Choosing operators to bound an observable: the π electrons of formyl chloride with its C–Cl bond stretched to 2.00 Å

Formyl chloride (CHClO, SMILES O=CCl), with its C–Cl bond stretched from 1.74 to 2.00 Å. Bond lengths in Å: O–C 1.18. We keep 4 electrons in 3 atom-centred combinations of RHF/6-31G orbitals, and freeze the other 28. They are 1 = p(O), 2 = p(C), 3 = p(Cl).

Let a_p and b_p remove an up and a down electron from orbital p, and E_pq = a_p†a_q + b_p†b_q. Then H = Σ h_pq E_pq + ½ Σ (pq|rs) (E_pq E_rs − δ_qr E_ps) is defined by these rounded integrals, with h_pq = h_qp and (pq|rs) = (qp|rs) = (rs|pq). Any others are set to zero. That can drop small repulsion integrals, apart from their mean field, which we add to h. With that and the rounding, this H is only a model of the active space. Energies are in millihartree.
h11 = −1506, h22 = −1336, h33 = −1385, h12 = −165, h13 = 5, h23 = −46
(11|11) = 834, (11|22) = 373, (11|33) = 179, (22|22) = 643, (22|33) = 244, (33|33) = 527
(12|12) = 5
(11|12) = −16, (11|13) = 2, (11|23) = −4, (22|12) = −5, (22|23) = −9, (33|12) = −2, (33|13) = 3, (33|23) = −2

E₀ is the lowest energy of this finite-basis H for 4 electrons with total spin 0. ⟨H⟩ is linear in the moments γ_pq = ⟨E_pq⟩ and Γ(pq|rs) = ⟨E_pq E_rs⟩ − δ_qr γ_ps, the spin-free one- and two-electron reduced density matrices (RDMs). As H is real, we can take the state to be real, with γ_pq = γ_qp and Γ(pq|rs) = Γ(rs|pq) = Γ(qp|sr). Minimizing ⟨H⟩ over all values of the moments that meet a chosen set of necessary conditions is a semidefinite program, and gives a lower bound (the variational 2-RDM method, or bootstrap).

Our operators are the excitations E_pq, the triplet excitations M_pq = √6 b_p†a_q, the singlet pairs S_pq = b_q a_p + b_p a_q, the triplet pairs T_pq = √6 a_q a_p, the hole pairs S† and T†, and c_p = √2 a_p and c†. The square roots only clear fractions. Averaging a state over all directions of its spin leaves γ and Γ unchanged, so we always do so, for trial states too. Then γ and Γ determine the averages of our operators' products. Normal ordering gives
⟨E_pq†E_rs⟩ = δ_pr γ_qs + Γ(qp|rs)
⟨M_pq†M_rs⟩ = 3δ_pr γ_qs − Γ(qp|rs) − 2Γ(qs|rp)
⟨S_pq†S_rs⟩ = Γ(pr|qs) + Γ(ps|qr)
For holes, add 2δ_pq w_rs + 2δ_rs w_pq − δ_ps w_rq − δ_rq w_ps to each Γ(pq|rs), where w = δ − γ.

The N-representability conditions that we impose are:
- Sum rules, two for the number of electrons and one for the total spin: Σ γ_pp = 4, Σ_r Γ(pq|rr) = 3γ_pq and Σ_r Γ(pr|rq) = 0.
- Box bounds: 0 ≤ γ_pp ≤ 2, 0 ≤ Γ(pp|qq) ≤ 4, and any other γ is within ±1 and Γ within ±2.
- ⟨A†A⟩ ≥ 0 for each single operator A above.
- The square O†O has ⟨O†O⟩ ≥ 0 for every real combination O of the operators in a chosen basis, so that their moment matrix ⟨A†B⟩ is positive semidefinite. It has a block for each type of operator, and the constant 1 counts as type E. Complete blocks give the P (S, T), Q (S†, T†) and G (E, M) conditions. With only two holes, Q alone would already be exact.

This H is small enough to diagonalize, so we do that first. To make a trial state, we take the main kets of the exact lowest state, and optimize and round their amplitudes. This trial state, which we don't normalize, gives an upper bound. In its kets, pq creates the singlet pair a_p†b_q† + a_q†b_p†, and pp creates a_p†b_p†.
ψ = 50|12 33⟩ + 47|11 33⟩ + 21|22 33⟩ + 8|11 23⟩ − 8|13 22⟩
Its energy is U ≈ −4118.245, and its correlation energy, counted from the determinant of its most occupied natural orbitals, is 35. The orbitals hold 1.24, 0.79 and 1.97 electrons. By the gap we mean U minus the lower bound, and by a gain or loss a rise or fall of the lower bound. We also solve with complete blocks beforehand, and use that bound and E₀ to judge our progress and decide when to stop.

We want to bound X = Γ(12|12) in the lowest state with this number and spin. It is twice the amplitude for moving a pair between orbitals 1 and 2, and is 0.2497 in ψ. That lowest state has ⟨H⟩ ≤ U, so we add that to the conditions, and find the least and the greatest X that they allow. We start from 21 operators, add 1 by a greedy search for the energy's bound, and drop 11 that add little to it. That gives this basis:
Block E: 1, E11, E12, E22, E32
Block M: M11, M12, M22
Block S†: S11†, S12†, S22†

We first find the interval that complete blocks allow, so that we can stop if ours gets nearly as narrow. At each step we look for single operators or groups of up to three that would rule out the solution at either end, and shortlist them by cheap estimates that use ψ. We try each candidate by solving for both ends again, and keep the one that narrows the interval most per operator. Those that we show or work through are picked afterwards: the winner, the best for each end and for the energy, and a sample that favours the better ones. We give each with the lowest eigenvalue that its block would have at each end's solution, and with what it would gain for the energy's own lower bound. The ends are rounded outwards, and their rises and falls follow from the rounded ends. Choices are made before rounding, and ties or very near ties are broken arbitrarily. Gains, losses and computed bounds follow from the rounded gaps, so a very small gain or loss shows as zero. Moments, matrix entries, weights and other diagnostics are each rounded from unrounded values, so they can disagree in the last digits, or show as zero when small. Numbers are computed in floating point unless they are called proved. Proved bounds are also rounded outwards, and the proof rounds U up. By the minimizer we mean the optimal moments, taken near their analytic centre if they aren't unique.

Step 1. Now 0.111 ≤ X ≤ 0.384, and the gap is 15.15. We try 16 candidates, and show 8.
The solution with the least X has Γ(11|13) = 1.75 (−0.10 in ψ; coefficient 4 in ⟨H⟩, counting every term with this moment), γ11 = 1.30, Γ(11|11) = 0.62, Γ(11|33) = 2.50 and Γ(13|31) = −1.21. For O = M31 + 0.8 M11,
⟨O†O⟩ = [3γ11 − 2Γ(11|33) − Γ(13|31)] + 0.64[3γ11 − 3Γ(11|11)] − 4.8Γ(11|13) = 0.11 + 1.31 − 8.40 = −6.98, against 1.8 in ψ.
add | eigenvalue at the least X | at the greatest | rise of the least X | fall of the greatest | gain for the energy
E21 | −0.058 | −0.13 | 0.000 | 0.000 | 0.00
E23 | −0.027 | −0.012 | 0.013 | 0.018 | 3.50
M13 | −5.6 | −5.8 | 0.083 | 0.077 | 12.54
M31 | −4.3 | −4.6 | 0.033 | 0.036 | 6.48
M32 | −3.7 | −3.5 | 0.054 | 0.063 | 10.26
S13† | −5.0 | −4.8 | 0.041 | 0.053 | 8.83
T12, T13, T23 | −1.3 | −1.5 | 0.046 | 0.057 | 9.57
T12, T23 | −1.3 | −1.3 | 0.028 | 0.030 | 5.62
We keep M13, which moves an electron from p(Cl) to p(O) and flips its spin.

Step 2. Now 0.1944 ≤ X ≤ 0.3066, and the gap is 2.613. We try 15 candidates, and show 7.
The solution with the greatest X has Γ(22|23) = 0.183 (0.10 in ψ; coefficient −18 in ⟨H⟩), Γ(12|32) = 0 (0.10 in ψ; coefficient 0 in ⟨H⟩), γ11 = 1.23, γ12 = 0.91, γ22 = 0.808, Γ(12|21) = 0.56, Γ(12|22) = 0.33, Γ(22|22) = 0.19 and Γ(23|32) = −0.75. For O = E32 − 0.8 E22 + 0.5 E21,
⟨O†O⟩ = [γ22 + Γ(23|32)] + 0.64[γ22 + Γ(22|22)] + 0.25[γ11 + Γ(12|21)] − 1.6Γ(22|23) + Γ(12|32) − 0.8[γ12 + Γ(12|22)] = 0.058 + 0.639 + 0.448 − 0.293 + 0.000 − 0.992 = −0.140, against 0.11 in ψ.
add | at the least | at the greatest | rise | fall | energy
E13 | −0.0080 | −0.014 | 0.0002 | 0.0021 | 0.132
E21 | −0.056 | −0.093 | 0.0001 | 0.0000 | 0.000
E23 | −0.013 | −0.011 | 0.0143 | 0.0267 | 1.594
E31 | −0.20 | −0.22 | 0.0087 | 0.0127 | 0.957
S13† | −0.34 | −0.42 | 0.0069 | 0.0224 | 1.216
S23† | −0.32 | −0.39 | 0.0116 | 0.0267 | 1.525
T12, T13 | −0.029 | −0.043 | 0.0086 | 0.0243 | 1.341
We keep E23, which moves an electron from p(Cl) to p(C).

Step 3. Now 0.2087 ≤ X ≤ 0.2799, and the gap is 1.019. We try 17 candidates, and show 7.
The solution with the least X has Γ(11|22) = 0.73 (0.70 in ψ) and Γ(11|12) = 0.618 (0.611 in ψ; coefficient −32 in ⟨H⟩). For A = M21 and B = M11,
⟨A†A⟩ = 3γ11 − 2Γ(11|22) − Γ(12|21) = 1.666
⟨A†B⟩ = −3Γ(11|12) = −1.853, ⟨B†B⟩ = 3γ11 − 3Γ(11|11) = 2.023
So O = A + 0.9B has ⟨O†O⟩ = −0.031, against 0.0035 in ψ.
add | at the least | at the greatest | rise | fall | energy
E21 | −0.0094 | −0.0061 | 0.0070 | 0.0044 | 0.281
E31 | −0.0069 | −0.017 | 0.0017 | 0.0013 | 0.058
M21 | −0.032 | −0.012 | 0.0198 | 0.0092 | 0.639
M31 | −0.13 | −0.18 | 0.0007 | 0.0024 | 0.091
S23† | −0.080 | −0.11 | 0.0030 | 0.0036 | 0.176
c1†, c2†, c3† | −0.0014 | −0.015 | 0.0000 | 0.0013 | 0.031
c2†, c3† | 0.0007 | −0.00078 | 0.0000 | 0.0006 | 0.002
We keep M21, which moves an electron from p(O) to p(C) and flips its spin.

Step 4. Now 0.2285 ≤ X ≤ 0.2707, and the gap is 0.380. We try 14 candidates, and show 6.
The solution with the greatest X has γ12 = 0.892 (0.876 in ψ; coefficient −330 in ⟨H⟩) and Γ(13|22) = −0.10 (−0.19 in ψ; coefficient 0 in ⟨H⟩). For A = M21, B = M22 and C = M23,
⟨A†A⟩ = 3γ11 − 2Γ(11|22) − Γ(12|21) = 1.739
⟨A†B⟩ = 3γ12 − 3Γ(12|22) = 1.771, ⟨B†B⟩ = 3γ22 − 3Γ(22|22) = 1.919
⟨A†C⟩ = 3γ13 − Γ(12|23) − 2Γ(13|22) = −0.407, ⟨B†C⟩ = 3γ23 − 3Γ(22|23) = 0.282, ⟨C†C⟩ = 3γ33 − 2Γ(22|33) − Γ(23|32) = 3.55
So O = A − 0.95B + 0.2C has ⟨O†O⟩ = −0.022, against 0.0057 in ψ.
add | at the least | at the greatest | rise | fall | energy
E13 | −0.0011 | −0.0069 | 0.0001 | 0.0006 | 0.015
M23 | −0.028 | −0.035 | 0.0021 | 0.0037 | 0.097
M32 | −0.14 | −0.20 | 0.0047 | 0.0060 | 0.169
S13† | −0.079 | −0.10 | 0.0025 | 0.0042 | 0.113
T12, T13 | −0.0027 | −0.0040 | 0.0011 | 0.0027 | 0.065
c1†, c2†, c3† | −0.0037 | −0.011 | 0.0023 | 0.0038 | 0.103
We keep M32, which moves an electron from p(C) to p(Cl) and flips its spin.

Step 5. Now 0.2332 ≤ X ≤ 0.2647, and the gap is 0.211. We try 9 candidates.
The solution with the least X has Γ(13|23) = −0.014 (0.000 in ψ; coefficient 0 in ⟨H⟩). For A = S33†, B = S11† and C = S12†,
⟨A†A⟩ = 4 − 4γ33 + 2Γ(33|33) = 0
⟨A†B⟩ = 2Γ(13|13) = 0, ⟨B†B⟩ = 4 − 4γ11 + 2Γ(11|11) = 0.199
⟨A†C⟩ = 2Γ(13|23) = −0.028, ⟨B†C⟩ = −2γ12 + 2Γ(11|12) = −0.505, ⟨C†C⟩ = 2 − γ11 − γ22 + Γ(11|22) + Γ(12|21) = 1.28
So O = A + 0.9B + 0.4C has ⟨O†O⟩ = −0.020, against 0.0006 in ψ.
add | at the least | at the greatest | rise | fall | energy
E13 | −0.000013 | −0.000008 | 0.0002 | 0.0001 | 0.004
E21 | −0.000010 | −0.000007 | 0.0002 | 0.0001 | 0.005
E31 | −0.0017 | −0.0012 | 0.0001 | 0.0001 | 0.004
E31, E33 | −0.0027 | −0.0020 | 0.0001 | 0.0001 | 0.004
M23 | −0.00023 | −0.00013 | 0.0001 | 0.0000 | 0.002
M31 | −0.0064 | −0.0043 | 0.0028 | 0.0024 | 0.065
S13† | −0.0039 | −0.0028 | 0.0002 | 0.0001 | 0.004
S23† | −0.0041 | −0.0029 | 0.0002 | 0.0001 | 0.004
S33† | −0.011 | −0.010 | 0.0029 | 0.0025 | 0.066
We keep S33†, which puts a singlet pair into p(Cl).

We have added 5 operators. We stop here, because little is left to gain in this way. A greedy search for the energy's bound, in which we allow larger groups, would have added the same ones.
basis | least X | greatest X | energy's gap
chosen for X | 0.2361 | 0.2622 | 0.145
complete | 0.2366 | 0.2618 | 0.135

For a proof, we bound H + fX from below with our basis, where 1/|f| is about the multiplier of the energy condition at each end. The certificates, rounded to rational numbers and verified in exact arithmetic, prove that in every state with this number and spin:
⟨H⟩ + 22X ≥ −4113.0506, so ⟨H⟩ ≤ −4118.2447 gives X ≥ 0.2360.
⟨H⟩ − 22X ≥ −4124.0129, so ⟨H⟩ ≤ −4118.2447 gives X ≤ 0.2622.
So we have proved 0.2360 ≤ X ≤ 0.2622 in the lowest state of this H with this number and spin. The exact state from our earlier diagonalization has X ≈ 0.2492.